Squares of spin sums for a Heisenberg magnet on a graph of six sites and ten bonds

Site i has spin sᵢ and spin vector Sᵢ (ħ = 1). Enclose the lowest eigenvalue E₀ of
  (a) H = 3S₁·S₂ + 3S₁·S₃ + 4S₂·S₃ + 3S₂·S₄ + 4S₂·S₅ + 4S₂·S₆ + 3S₃·S₄ + 4S₃·S₅ + 4S₃·S₆ + 2S₅·S₆, with all spins 7/2
  (b) H = S₁·S₂ + S₁·S₃ + S₂·S₃ + S₂·S₄ + S₂·S₅ + S₂·S₆ + S₃·S₄ + S₃·S₅ + S₃·S₆ + S₅·S₆, with spin 5/2 on sites 1, 2, 3 and 4; 3/2 on sites 5 and 6

Bounds are rounded outwards (lower ones down, upper ones up). Percentages come from the rounded numbers as printed, and those for product states are rounded up.

(a) Each Sᵢ² is a number, so any diagonal may be added to the matrix of couplings. The diagonal (6, 10, 10, 6, 6, 6) makes it positive semidefinite:
  2H + 6S₁² + 10S₂² + 10S₃² + 6S₄² + 6S₅² + 6S₆² = (3/2)(2S₁ + S₂ + S₃)² + (3/2)(S₂ + S₃ + 2S₄)² + (2/3)(2S₂ + 2S₃ + 3S₅ + S₆)² + (4/3)(S₂ + S₃ + 2S₆)² + 3(S₂ − S₃)².
So E₀ ≥ −[6·(63/4) + 10·(63/4) + 10·(63/4) + 6·(63/4) + 6·(63/4) + 6·(63/4)]/2 = −693/2 = −346.5. Not every square can vanish:
  (2S₁ + S₂ + S₃)² ≥ 7. With A = S₁ and B = S₂ + S₃ it equals 2(A + B)² + 2A² − B², which is least when A + B, A and B have the spins 5/2, 7/2 and 6.
  (S₂ + S₃ + 2S₄)² ≥ 7. With A = S₂ + S₃ and B = S₄ it equals 2(A + B)² − A² + 2B², which is least when the spins are 5/2, 6 and 7/2.
  (S₂ + S₃ + 2S₆)² ≥ 7. With A = S₂ + S₃ and B = S₆ it equals 2(A + B)² − A² + 2B², which is least when the spins are 5/2, 6 and 7/2.
  (S₂ − S₃)² ≥ 7. With A = S₂ and B = S₃ it equals −(A + B)² + 2A² + 2B², which is least when the spins are 7, 7/2 and 7/2.
This adds [(3/2)·7 + (3/2)·7 + (4/3)·7 + 3·7]/2, and E₀ ≥ −1925/6 ≥ −320.8334.

For an upper bound, take coherent spins in a plane, with sites 1 to 6 at 0°, 180°, 180°, 0°, 0°, 0°. Each bond gives its coupling times sᵢsⱼ times a cosine. Leaving out any zeros, ⟨H⟩ = (147/4)·(−1) + (147/4)·(−1) + 49 + (147/4)·(−1) + 49·(−1) + 49·(−1) + (147/4)·(−1) + 49·(−1) + 49·(−1) + 49/2 = −539/2 = −269.5. For classical vectors of lengths sᵢ the same identity gives H ≥ −539/2, so this is a classical ground state.

To do better, take the state with
  S₁ + S₄ + S₅ + S₆ (spin 14) and S₂ + S₃ (spin 7) coupled to spin 7 up, with scalar product −105 and ⟨S₁ᶻ⟩ = ⟨S₄ᶻ⟩ = ⟨S₅ᶻ⟩ = ⟨S₆ᶻ⟩ = 105/32, ⟨S₂ᶻ⟩ = ⟨S₃ᶻ⟩ = −49/16
In a group of sites at its largest spin p, Sᵢ acts as sᵢ/p times the group's spin, and an inner bond gives sᵢsⱼ. The moments follow from a rule: if spins p and q are coupled to total spin S with Sᶻ = S, the first has the mean z component [S(S+1) + p(p+1) − q(q+1)]/(2S + 2). This gives ⟨H⟩ = 3·(−105/8) + 3·(−105/8) + 4·(49/4) + 3·(−105/8) + 4·(−105/8) + 4·(−105/8) + 3·(−105/8) + 4·(−105/8) + 4·(−105/8) + 2·(49/4) = −294.

Hence −320.8334 ≤ E₀ ≤ −294, a gap of 9.1% of the trial energy's depth below the spectrum's mean (at 0).

(b) The diagonal (2, 2, 2, 2, 3, 3) makes the couplings positive semidefinite:
  2H + 2S₁² + 2S₂² + 2S₃² + 2S₄² + 3S₅² + 3S₆² = (1/2)(2S₁ + S₂ + S₃)² + (1/2)(S₂ + S₃ + 2S₄)² + (S₂ + S₅ + S₆)² + (1/2)(S₃ + 2S₅)² + (1/2)(S₃ + 2S₆)².
So E₀ ≥ −[2·(35/4) + 2·(35/4) + 2·(35/4) + 2·(35/4) + 3·(15/4) + 3·(15/4)]/2 = −185/4 = −46.25. Also
  (2S₁ + S₂ + S₃)² ≥ 5. With A = S₁ and B = S₂ + S₃ it equals 2(A + B)² + 2A² − B², which is least when the spins are 3/2, 5/2 and 4.
  (S₂ + S₃ + 2S₄)² ≥ 5. With A = S₂ + S₃ and B = S₄ it equals 2(A + B)² − A² + 2B², which is least when the spins are 3/2, 4 and 5/2.
  (S₂ + S₅ + S₆)² ≥ 3/4, as its spin is at least 1/2.
  (S₃ + 2S₅)² ≥ 11/4. With A = S₃ and B = S₅ it equals 2(A + B)² − A² + 2B², which is least when the spins are 1, 5/2 and 3/2.
  (S₃ + 2S₆)² ≥ 11/4. With A = S₃ and B = S₆ it equals 2(A + B)² − A² + 2B², which is least when the spins are 1, 5/2 and 3/2.
This adds [(1/2)·5 + (1/2)·5 + 3/4 + (1/2)·(11/4) + (1/2)·(11/4)]/2, and E₀ ≥ −42.

For an upper bound, take coherent spins in a plane, with sites 1 to 6 at 0°, 180°, 180°, 0°, 0°, 0°. Then ⟨H⟩ = (25/4)·(−1) + (25/4)·(−1) + 25/4 + (25/4)·(−1) + (15/4)·(−1) + (15/4)·(−1) + (25/4)·(−1) + (15/4)·(−1) + (15/4)·(−1) + 9/4 = −63/2 = −31.5. For classical vectors the same identity gives H ≥ −127/4, so no product state is more than 0.8% deeper.

To do better, take the state with
  S₁ + S₄ + S₅ + S₆ (spin 8) and S₂ + S₃ (spin 5) coupled to spin 3 up, with scalar product −45 and ⟨S₁ᶻ⟩ = ⟨S₄ᶻ⟩ = 135/64, ⟨S₂ᶻ⟩ = ⟨S₃ᶻ⟩ = −15/8, ⟨S₅ᶻ⟩ = ⟨S₆ᶻ⟩ = 81/64
This gives ⟨H⟩ = −225/32 − 225/32 + 25/4 − 225/32 − 135/32 − 135/32 − 225/32 − 135/32 − 135/32 + 9/4 = −73/2 = −36.5.

Hence −42 ≤ E₀ ≤ −36.5, a gap of 15% of the trial energy's depth below the spectrum's mean (at 0). Numerically (uncertified) E₀ ≈ −36.5000, so the lower bound has all of the slack.